Two qubits with XX coupling, and one mode with transverse coupling

With Pauli matrices X, Y, Z and an untruncated oscillator a, in units of a's quantum,
H = 0.5(Z₁ + Z₂) + X₁X₂ + a†a + 0.4(X₁ + X₂)(a + a†).
Bound the ground energy E from below, by sums of squares and by constraints on the ground state's moments.

Bounds are rounded outwards (lower ones down, upper ones up). Gaps and percentages come from the printed numbers, unless stated otherwise.

H is real and commutes with Z₁Z₂(−1)^(a†a) and the relabelling (2 → 1, 1 → 2). A Ritz state with up to 6 quanta gives E ≤ −1.44647490, which is S ≈ 0.0323 below the uncoupled level at −1.4142. Dropping the square A†A with A = 0.4(X₁ + X₂) + a leaves −0.32 + 0.5(Z₁ + Z₂) + 0.68X₁X₂, so E ≥ −1.5293, a gap of 2.6 S.

Any other squares A†A may be dropped too, if what remains acts on the qubits alone. Letting A combine a, a† and qubit operators of the same symmetry gives −1.44714, closing 99% of that gap. Further terms in A, the best pair first, with the runners-up in brackets:
X₁X₂a and X₁X₂a†: −1.446560, 99.9% closed (in their place, the pair with Z₁Z₂a would reach about −1.446606 and that with Y₁Y₂a −1.446991).

Pruned and rounded, such a certificate is H = R + Σ Qᵢⱼvᵢ†vⱼ, with Q positive semidefinite and given by its lower triangle:
v = (X₁ + X₂, X₁Z₂ + Z₁X₂, a, a†, X₁X₂a, X₁X₂a†),
Q = [0.49; 0.208, 0.093; −0.035, −0.042, 0.46; 0.094, 0.042, −0.031, 0.021; 0.201, 0.062, −0.029, 0.029, 0.475; 0.14, 0.062, −0.029, 0.029, 0.031, 0.044].
Expanding reproduces H's terms with oscillators, here up to adjoints and relabelling:
X₁a: −0.035 + 0.094 + 0.201 + 0.14 = 0.4
a†a: 0.46 + 0.021 + 0.475 + 0.044 = 1
iY₁a: 0.062 − 0.062 = 0
X₁Z₂a: −0.042 + 0.042 = 0
a²: −0.031 + 0.031 = 0
X₁X₂a²: −0.029 + 0.029 = 0
X₁X₂a†a: −2·0.029 + 2·0.029 = 0
What remains is R = −1.231 + 0.084(Z₁ + Z₂) − 0.038X₁X₂ − 0.186Y₁Y₂, whose lowest eigenvalue gives E ≥ −1.455. This short version closes 90% of the first gap.

Allowing every A that is linear in the oscillator is the same as minimizing ⟨H⟩ over moments of degree 2 with all ⟨A†A⟩ ≥ 0, and gives −1.4464785. An eigenstate also has ⟨[H, O]⟩ = 0, which that optimum violates. For example, with shares from unrounded bounds:
[H, X₁X₂a²] = −0.8(X₁a + X₂a) − 2X₁X₂a² + i(X₁Y₂a² + Y₁X₂a²) has the mean −3.7e-4. Imposed alone, it closes under 1% of what is left.
A ground state has ⟨O†[H, O]⟩ ≥ 0 as well, since O cannot lower its energy. One case limits the fourth moment:
O = a²: ⟨0.8(X₁a†²a + X₂a†²a) + 2a†²a²⟩ ≤ 0.

In the table O runs over the products whose commutator fits the degree, and ⟨Oᵢ†[H, Oⱼ]⟩ is a positive matrix.
constraints | moments | lower bound | gap/S | time
degree 2: squares | 19 | −1.4464785 | 1.1e-4 | 10 ms
and [H, O] | 19 | −1.4464771 | 6.8e-5 | 10 ms
and O†[H, O] | 19 | −1.4464771 | 6.8e-5 | 40 ms
degree 4: squares alone | 44 | −1.4464785 | 1.1e-4 | 20 ms
and O†[H, O] for O = a² | 44 | −1.44647520 | 9.3e-6 | 30 ms
and [H, O] | 44 | −1.44647511 | 6.5e-6 | 30 ms
and O†[H, O] | 44 | −1.44647493 | 9.3e-7 | 70 ms
Squares of degree 4 alone gain nothing, as their quartic terms cannot cancel. The solver's residuals are bounded with the ground state's ‖aᵏψ‖ ≤ 0.8ᵏ, which follows from taking those powers for O. Maximizing ⟨H⟩ under the last row's constraints gives E ≤ −1.4464749 with no trial state.

With ⟨H⟩ held below the Ritz bound, the sixth row encloses these moments of the equal mixture of ground states:
moment | first row's optimum (uncertified) | proved
⟨Z₁⟩ | −0.736 | [−0.7363, −0.7362]
⟨X₁X₂⟩ | −0.647 | [−0.6475, −0.6474]
⟨X₁a⟩ | −0.048 | [−0.0478, −0.0477]
⟨a²⟩ | 0.038 | [0.0382, 0.0383]
⟨a†a⟩ | 0.014 | [0.0136, 0.0137]